Ten spin-polarized electrons in a two-dimensional parabolic dot

N = 10 spin-polarized electrons have H = Σ½(pᵢ² + rᵢ²) + ΣV(rᵢⱼ) on ℝ², in oscillator units, with V = 1/r for each of 45 pair distances r. The ratio of the oscillator length to the effective Bohr radius is thus 1. E is the ground-state energy.

Bounds are rounded outwards (lower ones down, upper ones up), and the constants in the tangent bound in the safe direction. Gaps come from the printed numbers.

Filling shells gives 1 × 1 + 2 × 2 + 3 × 3 + 4 × 4 = 30 for V = 0, of which 29 is internal. Keeping fractions x of the internal kinetic energy and y of the trap leaves 29√(xy).

Tangent: convexity in r² gives 1/r ≥ 3/(2 × 2.9) − r²/(2 × 2.9³). Over 45 pairs that uses 10 × 1/2.9³ ≤ 0.41003 of the trap, so E ≥ 1 + 29√0.58997 + 67.5/2.9, at least 46.55.

Pairs: give them 0.05 of the kinetic energy and 0.45 of the trap, as 0.1p²/10 + 0.45r²/20 + 1/r each. Its levels are certified to be at least 0.5607 in odd states. So E ≥ 1 + 29√(0.95 × 0.55) + 45 × 0.5607 ≥ 47.19. Giving them everything, as Hall and Post do, yields 42.08.

Onsager: centre a countercharge 10 on the centre of mass, ρ = 0, with surface density ∝ √(3.9² − ρ²). In the plane its potential is at least 7.5π(1 − ρ²/30.42)/3.9, and its self-energy is 30π/3.9. Spreading each electron on a sphere of radius 3.9/√30 costs at most √30/3.9. As field energy is positive, ΣV + 0.39721 × ½Σρᵢ² ≥ 1 × (36.249 − 14.044) up to rounding, so E ≥ 1 + 29√0.60279 + 22.205, at least 45.72.

From above, take the closed-shell determinant at internal frequency Ω. By relative quanta q, with 1/r in units of √(πΩ/2):
q | pairs | ⟨1/r⟩ | product
1 | 185/8 | 1/2 | 11.56250
3 | 65/4 | 3/8 | 6.09375
5 | 45/8 | 5/16 | 1.75781
The sum is 19.41406, so the energy is 1 + 14.5(Ω + 1/Ω) + 24.33192√Ω, and Ω = 0.71 gives E ≤ 52.22.

Relative to the shift 52.22 − 30, the gaps are 26% for the tangent, 23% for pairs and 29% for Onsager, so 47.19 ≤ E ≤ 52.22.

For other N:
N | free | tangent point | tangent bound | radius | Onsager | Ω | upper
5 | 11 | 2.45 | 15.24 | 3.6 | 14.08 | 0.77 | 16.50
9 | 26 | 2.85 | 39.49 | 3.85 | 38.41 | 0.72 | 44.07
11 | 35 | 3 | 54.67 | 4 | 54.19 | 0.7 | 61.65
20 | 85 | 3.5 | 143.78 | 4.55 | 150.61 | 0.65 | 167.06